Sums of squares for the XXZ chain

Each site n ∈ ℤ has a spin ½, with Pauli matrices Xₙ, Yₙ, Zₙ, and

H = Σₙ [XₙXₙ₊₁ + YₙYₙ₊₁ − 0.25 ZₙZₙ₊₁].

Bound the ground-state energy per site, e, by writing H as a constant plus squares.

Bounds are rounded outwards (lower ones down, upper ones up), but values after ≈ are rounded to the nearest. Gaps come from the printed numbers.

Term by term, e ≥ −2.25. Anticommuting terms do better: (X₁X₂ + Y₂Y₃)² = 2, which leaves −0.25Z₁Z₂, so e ≥ −0.25 − √2 ≥ −1.665.

A square A†A has a nonnegative mean, and a Pauli string's lies in [−1, 1]. Write ≃ for equality once summed over translates.
A = 8 − 2X₁X₂ + 6Y₁Y₂ + 12X₂X₃ − 5Z₂Z₃ + 3X₁X₃ has A†A = 282 + 40X₁X₂ + 96Y₁Y₂ + 24Z₁Z₂ + 180X₂X₃ + 120Y₂Y₃ − 80Z₂Z₃ ≃ 282 + 220X₁X₂ + 216Y₁Y₂ − 56Z₁Z₂.
The summand of H is then ≃ (1/220) A†A − 141/110 + (1/55) Y₁Y₂ + (1/220) Z₁Z₂, so e ≥ −141/110 − 1/55 − 1/220 = −287/220 ≈ −1.3045.

Matrix-product states of bond dimension χ give e ≤ −1.162 (χ = 2), −1.176 (χ = 4) and −1.178 (χ = 8 to 32). The best product state found has −1.000, which puts the correlation energy at about 0.178. Gaps to −1.178 below are fractions of that.

A semidefinite program finds the best squares built from all strings, of limited length, in a window of sites, with leftover terms of H bounded by their size:

most factors | most sites spanned | window | strings | e ≥ | gap | time
1 | 1 | 4 | 13 | −2.25 | 602% | 0.02 s
1 | 1 | 12 | 37 | −2.25 | 602% | 0.02 s
2 | 2 | 4 | 40 | −1.295 | 66% | 0.02 s
2 | 2 | 10 | 112 | −1.219 | 23% | 0.07 s
2 | 3 | 6 | 100 | −1.230 | 29% | 0.06 s
3 | 3 | 4 | 112 | −1.295 | 66% | 0.05 s
3 | 3 | 6 | 208 | −1.229 | 29% | 0.2 s
2 | 3 | 10 | 184 | −1.201 | 13% | 0.2 s
3 | 3 | 8 | 304 | −1.207 | 16% | 0.9 s
3 | 3 | 12 | 496 | −1.191 | 7.3% | 6 s
3 | 4 | 6 | 397 | −1.229 | 29% | 0.6 s
4 | 4 | 6 | 640 | −1.229 | 29% | 3 s

So −1.191 ≤ e ≤ −1.178. The lower bound comes from the row (3, 3, 12), by a separate certificate that is not printed. The row (2, 3, 10) falls from −1.201 to −1.224 when the squares may not use Zₙ anywhere, −1.215 without XₙYₙ₊₁, −1.215 without YₙXₙ₊₁, −1.207 without ZₙZₙ₊₁, −1.207 without YₙYₙ₊₁, −1.207 without XₙXₙ₊₁, −1.207 without the identity and −1.206 without XₙXₙ₊₂. Other strings, which it uses no more than these, were not tested.

uncertified mean | best row's optimum | trial state
XₙXₙ₊₁ | −0.641 | −0.639
YₙYₙ₊₁ | −0.641 | −0.628
ZₙZₙ₊₁ | −0.362 | −0.352